Lower bounds from smaller clusters, for a negative biexciton with hole masses 2 and 1 and electron masses 3, 1 and 1 in a plane

Five point charges move in a continuous plane, with H = Σ pᵢ²/2mᵢ + Σᵢ<ⱼ qᵢqⱼ/rᵢⱼ and ħ = 1. Particles 1 to 5 have charges −1, +1, +1, −1, −1 and masses 3, 2, 1, 1, 1. E is the bottom of the spectrum, at zero total momentum, with identical particles symmetric in space. Labels such as 12 name groups of particles. Bound E by splitting H.

Bounds are rounded outwards (lower ones down, upper ones up), with each ν in the sums over pairs rounded down. Gaps, and percentages of them, come from the printed numbers.

If H is split into pieces, E is at least the sum of their ground energies. An attraction −g/r with kinetic energy νk²/2, where the momentum k is conjugate to the separation, has the ground energy −2g²/ν. An isolated pair has ν = 1/mᵢ + 1/mⱼ:
attracting pairs | g | ν | energy alone
12 | 1 | 5/6 | −2.4
13 | 1 | 4/3 | −1.5
24, 25 | 1 | 1.5 | −4/3
34, 35 | 1 | 2 | −1

Drop the repulsions (14, 15, 23, 45) and divide each particle's kinetic energy equally among its attractions. Rounded down, the pairs get ν₁₂ = 1/3; ν₁₃ = 0.5; ν₂₄ = ν₂₅ = 2/3; ν₃₄ = ν₃₅ = 5/6, so E ≥ −2[1/(1/3) + 1/0.5 + 2 × 1/(2/3) + 2 × 1/(5/6)] = −20.800. Better, particle 1 gives 0.71 to 12 and 0.29 to 13; 2 gives 0.8 to 12, 0.1 to 24 and 0.1 to 25; 3 gives 0.54 to 13, 0.23 to 34 and 0.23 to 35; 4 gives 0.59 to 24 and 0.41 to 34; 5 gives 0.59 to 25 and 0.41 to 35. Then ν₁₂ = ν₁₃ = 0.6366; ν₂₄ = ν₂₅ = ν₃₄ = ν₃₅ = 0.64, and E ≥ −2[2 × 1/0.6366 + 4 × 1/0.64] ≥ −18.784.

At zero total momentum p₁ can be eliminated, and any combination Σcₙpₙ with cⱼ − cᵢ = 1 (and c₁ = 0) is conjugate to the separation of i and j. A semidefinite program picks
k₁₂ = p₂ + 0.37p₃ + 0.554p₄ + 0.554p₅, ν₁₂ = 0.682
k₁₃ = 0.228p₂ + p₃ + 0.392p₄ + 0.392p₅, ν₁₃ = 0.868
k₂₄ = −0.219p₂ + 0.13p₃ + 0.781p₄ + 0.013p₅, ν₂₄ = 0.973
k₂₅ = −0.219p₂ + 0.13p₃ + 0.013p₄ + 0.781p₅, ν₂₅ = 0.973
k₃₄ = 0.074p₂ − 0.395p₃ + 0.605p₄ − 0.022p₅, ν₃₄ = 1.077
k₃₅ = 0.074p₂ − 0.395p₃ − 0.022p₄ + 0.605p₅, ν₃₅ = 1.077
To three decimals, Σνk² is 0.832p₂² + 1.33p₃² + 1.331p₄² + 1.331p₅² + 0.664p₂·p₃ + 0.665p₂·p₄ + 0.665p₂·p₅ + 0.665p₃·p₄ + 0.665p₃·p₅ + 0.668p₄·p₅, and twice the kinetic energy is 0.833p₂² + 1.333p₃² + 1.333p₄² + 1.333p₅² + 0.667p₂·p₃ + 0.667p₂·p₄ + 0.667p₂·p₅ + 0.667p₃·p₄ + 0.667p₃·p₅ + 0.667p₄·p₅. Unrounded, the latter minus the former is positive semidefinite. So E ≥ −2[1/0.682 + 1/0.868 + 2 × 1/0.973 + 2 × 1/1.077] ≥ −13.062.

A triple can also keep part of a repulsion. Each takes a positive part of the kinetic form, which fixes its three ν (rounded here, with their shares of the isolated values; the rest of each is spent in triples that lack that pair). Its energy is at least inf (hφ)/φ for its Hamiltonian h and any φ > 0 (Barta). Here log φ is a polynomial of 255 terms in compactified distances, and Bernstein expansions verify the infimum. With optimized shares:
123: potential −0.34/r₁₂ − 0.44/r₁₃ + 0.54/r₂₃, with ν₁₂ = 0.2696 (32%), ν₁₃ = 0.4515 (34%), ν₂₃ = 0.0766 (5.1%). Its pair 13 alone would have −0.8576, and the triple is above −0.8715.
124 (and likewise 125): potential −0.33/r₁₂ − 0.51/r₂₄ + 0.56/r₁₄, with ν₁₂ = 0.2634 (32%), ν₂₄ = 0.6129 (41%), ν₁₄ = 0.1571 (12%). Its pair 24 alone would have −0.8488, and the triple is above −0.8627.
245: potential −0.32/r₂₄ − 0.32/r₂₅ + 0.41/r₄₅, with ν₂₄ = 0.3850 (26%), ν₂₅ = 0.3850 (26%), ν₄₅ = 0.1981 (9.9%). Its pair 24 alone would have −0.5319, and the triple is above −0.5397.
134 (and likewise 135): potential −0.28/r₁₃ − 0.37/r₃₄ + 0.44/r₁₄, with ν₁₃ = 0.3313 (25%), ν₃₄ = 0.5483 (27%), ν₁₄ = 0.0637 (4.8%). Its pair 34 alone would have −0.4994, and the triple is above −0.5056.
345: potential −0.43/r₃₄ − 0.43/r₃₅ + 0.59/r₄₅, with ν₃₄ = 0.6091 (30%), ν₃₅ = 0.6091 (30%), ν₄₅ = 0.0979 (4.9%). Its pair 34 alone would have −0.6071, and the triple is above −0.6136.
234 (and likewise 235): potential −0.17/r₂₄ − 0.2/r₃₄ + 0.23/r₂₃, with ν₂₄ = 0.2726 (18%), ν₃₄ = 0.3418 (17%), ν₂₃ = 0.0118 (0.79%). Its pair 34 alone would have −0.2341, and the triple is above −0.2545.
So E ≥ −0.8715 − 2 × 0.8627 − 0.5397 − 2 × 0.5056 − 0.6136 − 2 × 0.2545 ≥ −5.271.

From above, 300 correlated Gaussians give E ≤ −3.701, in ball arithmetic. Relative to that energy:
pieces | E ≥ | gap | seconds
pairs, equal shares | −20.800 | 462% | –
pairs, tuned shares | −18.784 | 408% | –
pairs, mixed momenta | −13.062 | 253% | 0.05
triples | −5.271 | 42% | 290
Thus −5.271 ≤ E ≤ −3.701, from the row for triples. Triples close 83% of the gap that pairs leave.

The rest is uncertified. The triples' own trial energies add up to −5.197, so up to about 4.7% of their gap comes from bounding them, and the rest from the splitting. With the repulsions dropped, the best triples would give about −12.5. In the Gaussian state the repulsion is 1.99 (14, 15), 1.22 (23) and 0.715 (45), or 42% of the pairs' gap of 9.361. Each triple's mean in that state exceeds its bound. The last column is the loss, relative to |E|, of the best splitting without that triple and its copies.
triple | mean | excess, over all copies | loss without it
123 | −0.7293 | 0.1422 | 14%
124 (×2) | −0.7274 | 0.2706 | 29%
245 | −0.2965 | 0.2432 | 6.3%
134 (×2) | −0.2952 | 0.4208 | 18%
345 | −0.4365 | 0.1771 | 9.8%
234 (×2) | −0.0968 | 0.3154 | 12%

The relaxations' optimal ⟨1/r⟩, beside the Gaussian state's:
pairs | coupling | pairs' optimum | triples' optimum | Gaussians
12 | −1 | 5.87 | 3.3 | 4.10
13 | −1 | 4.61 | 2.3 | 1.70
14, 15 | +1 | dropped | 0.69 | 0.996
23 | +1 | dropped | 0.79 | 1.22
24, 25 | −1 | 4.11 | 2.0 | 1.30
34, 35 | −1 | 3.71 | 1.7 | 1.46
45 | +1 | dropped | 0.49 | 0.715